The saturation field of the extended Hubbard model on the ladder with decorated rungs

Spin-½ electrons move on an infinite one-dimensional lattice with sites A, B and C in each cell. Each cell's bonds, with the far end's cell offset in brackets, are of two types:
  α (legs): A–A(1), C–C(1), with t = 1, V = 2
  β (rungs): A–B, B–C, with t = 0.5, V = 1
Coordination numbers are 3 for A and C, and 2 for B.

  H = Σ_bonds [−t T_ij + V n_i n_j] + Σ_sites U d_i,

with T_ij = Σ_σ (c†_iσ c_jσ + h.c.), n_i = n_i↑ + n_i↓ and d_i = n_i↑ n_i↓. Here U = 6. There is n = 1 electron per site. A field adds −ω times the total Sᶻ. What is the least ω = ω_c at which the state with all spins up is a ground state?

Bounds are rounded outwards (lower ones down, upper ones up), and Lanczos's values of Δ up; a tiny safety margin can shift even round values. Percentages come from the printed bounds.

A lower bound on ω_c. The polarized state cannot hop, and is an eigenstate of H with energy 2 per site. If one flipped spin changes H by Δ, a dilute gas of them wins for ω < −Δ. Apply S⁻_A + S⁻_C, summed over the cells R with phase exp(ikR) at k = π. Lanczos's recursion from this state has the diagonal elements 0, 69/17, ≈6.0655, ≈5.6209, ≈5.2217 and squared couplings 8.5, 3177/578, ≈8.7737, ≈11.889. Numbers marked ≈ are rounded from exact fractions, which the later steps use. Two vectors give Δ = 69/34 − √(4761/1156 + 8.5) ≤ −1.5228, and further ones −1.6874, −1.7192 and −1.7313.
A larger basis has every configuration, up to translation, that H reaches in a few steps from a flip within one site. With 151 of them, the lowest Δ is about −0.509 at k = 0, −0.551 at π/6, −0.734 at π/3, −1.068 at π/2, −1.410 at 2π/3, −1.651 at 5π/6 and −1.737 at π. At k = π the proved bounds are:
steps | configurations | ω_c is at least
1 | 11 | 1.5513
2 | 25 | 1.7160
3 | 43 | 1.7346
4 | 61 | 1.7368
6 | 97 | 1.7371
Going on to 205 configurations adds nothing at this precision.
The flip can also fall apart. A hole at k = π changes H by at most −7.0980, and a distant down electron at k = 0 by at most 7.6340, which together prove nothing.

An upper bound. Spread the terms of one cell of H − ωSᶻ − μ Σ n_i over equivalent places in a cluster operator h, or in several (I, II, …). The whole is then a positive sum of symmetric copies of these, so if all spins up is lowest in each, it is an exact ground state. The table has the least ω for which this was proved, with each type of term's total shared equally and with the shares optimized. In equal sharing, each of several clusters counts once for every symmetric copy that it has per cell. The equivalent sites are A ~ C. Sites are named by position, so B1 is site B of cell 1.
row | sites | bonds | equal weights | optimized | excess over 1.7371 | seconds
(a) | A0 A1; A0 B0 | 1α; 1β | 6.001 | 3.473 | 99.9% | <0.1
(b) | A0 B0 A1 | 1α 1β | 3.642 | 3.337 | 92% | 0.1
(c) | A0 A1 B1 A2 | 2α 1β | 5.200 | 2.284 | 31% | 0.1
(d) | A0 A1 B1 A2 A3 | 3α 1β | 5.145 | 2.060 | 19% | 0.5
(e) | A0 A1 B1 C1 A2 | 2α 2β | 6.614 | 2.198 | 27% | 0.4
(f) | A0 A1 A2 B2 A3 A4 | 4α 1β | 5.504 | 1.983 | 14% | 1
(g) | A0 A1 B1 A2 B2 A3 | 3α 2β | 3.846 | 1.979 | 14% | 0.7
(h) | A0 A1 A2 B2 A3 A4 A5 | 5α 1β | 6.219 | 1.969 | 13% | 3
(i) | A0 A1 B1 C1 A2 B2 A3 | 3α 3β | 5.024 | 1.930 | 11% | 4

Row (a), with sites numbered from 1 as listed, has bonds α 12 in I and β 12 in II. At ω = 3.48 and μ = 5.362, take
  h on I = −2 T_12 + 12.436(d_1 + d_2)/2 + 4 n_1 n_2 − 8.958(n_1 + n_2)/2 − 6.094(Sᶻ_1 + Sᶻ_2)/2.
  h on II = −T_12 − 0.436 d_1 + 6 d_2 + 2 n_1 n_2 − 1.766 n_1 − 5.362 n_2 − 0.866 Sᶻ_1 − 3.48 Sᶻ_2.
All spins up has −8.005 and −7.301. With Sᶻ lower by ½, 1, 3/2, … the lowest levels exceed that by about 0.003, 0.005, 3.05, 6.09 on I; 0.002, 0.006, 3.22, 4.35 on II. So ω_c ≤ 3.48. The table's 3.473 has a separate certificate, not shown, with less rounded coefficients.

Row (b) has bonds α 13, β 12. At ω = 3.34 and μ = 8.852, take
  h = −2 T_13 − T_12 + 9.216 d_1 + 2.784 d_3 + 6 d_2 + 4 n_1 n_3 + 2 n_1 n_2 − 11.396 n_1 − 6.308 n_3 − 8.852 n_2 − 3.536 Sᶻ_1 − 3.144 Sᶻ_3 − 3.34 Sᶻ_2.
All spins up has −25.566. The levels exceed that by about 0.44, 0.003, 0.38, 3.31, 7.13, 10.02. So ω_c ≤ 3.34. The table's 3.337 has a separate certificate.

Row (d) has bonds α 12 24 45, β 23. At ω = 2.06 and μ = 7.452, take
  h = −0.411 T_12 − 0.914 T_24 − 0.675 T_45 − T_23 + 0.39 d_1 + 7.85 d_2 + 3.735 d_4 + 0.025 d_5 + 6 d_3 + 2.217 n_1 n_2 + 2.318 n_2 n_4 − 0.535 n_4 n_5 + 2 n_2 n_3 − 2.265 n_1 − 9.92 n_2 − 3.328 n_4 + 0.609 n_5 − 7.452 n_3 − 0.365 Sᶻ_1 − 1.735 Sᶻ_2 − 1.416 Sᶻ_4 − 0.604 Sᶻ_5 − 2.06 Sᶻ_3.
All spins up has −19.446. The levels exceed that by about 0.0006, 0.0001, 0.0002, 0.17, 0.43, 1.04, 2.20, 2.99, 5.42, 6.18. So ω_c ≤ 2.06.

Row (f) has bonds α 12 23 35 56, β 34. At ω = 1.99 and μ = 7.536, take
  h = −0.778(T_12 + T_56)/2 − 1.222(T_23 + T_35)/2 − T_34 + 0.099(d_1 + d_6)/2 + 4.266(d_2 + d_5)/2 + 7.635 d_3 + 6 d_4 − 0.703(n_1 n_2 + n_5 n_6)/2 + 4.703(n_2 n_3 + n_3 n_5)/2 + 2 n_3 n_4 + 0.732(n_1 + n_6)/2 − 5.751(n_2 + n_5)/2 − 10.053 n_3 − 7.536 n_4 − 0.667(Sᶻ_1 + Sᶻ_6)/2 − 1.693(Sᶻ_2 + Sᶻ_5)/2 − 1.62 Sᶻ_3 − 1.99 Sᶻ_4.
All spins up has −19.593. The levels exceed that by about 0.01, 0.003, 0.005, 0.08, 0.27, 0.42, 1.09, 1.52, 2.25, 2.94, 5.17, 5.97. So ω_c ≤ 1.99. The table's 1.983 has a separate certificate.

Row (i) is best, and equal weights reach only 3.642. Result: 1.7371 ≤ ω_c ≤ 1.93. So no larger complex can lie more than 0.1929 per flip below the best of the trial states. The upper bound comes from row (i), by a separate certificate that is not shown.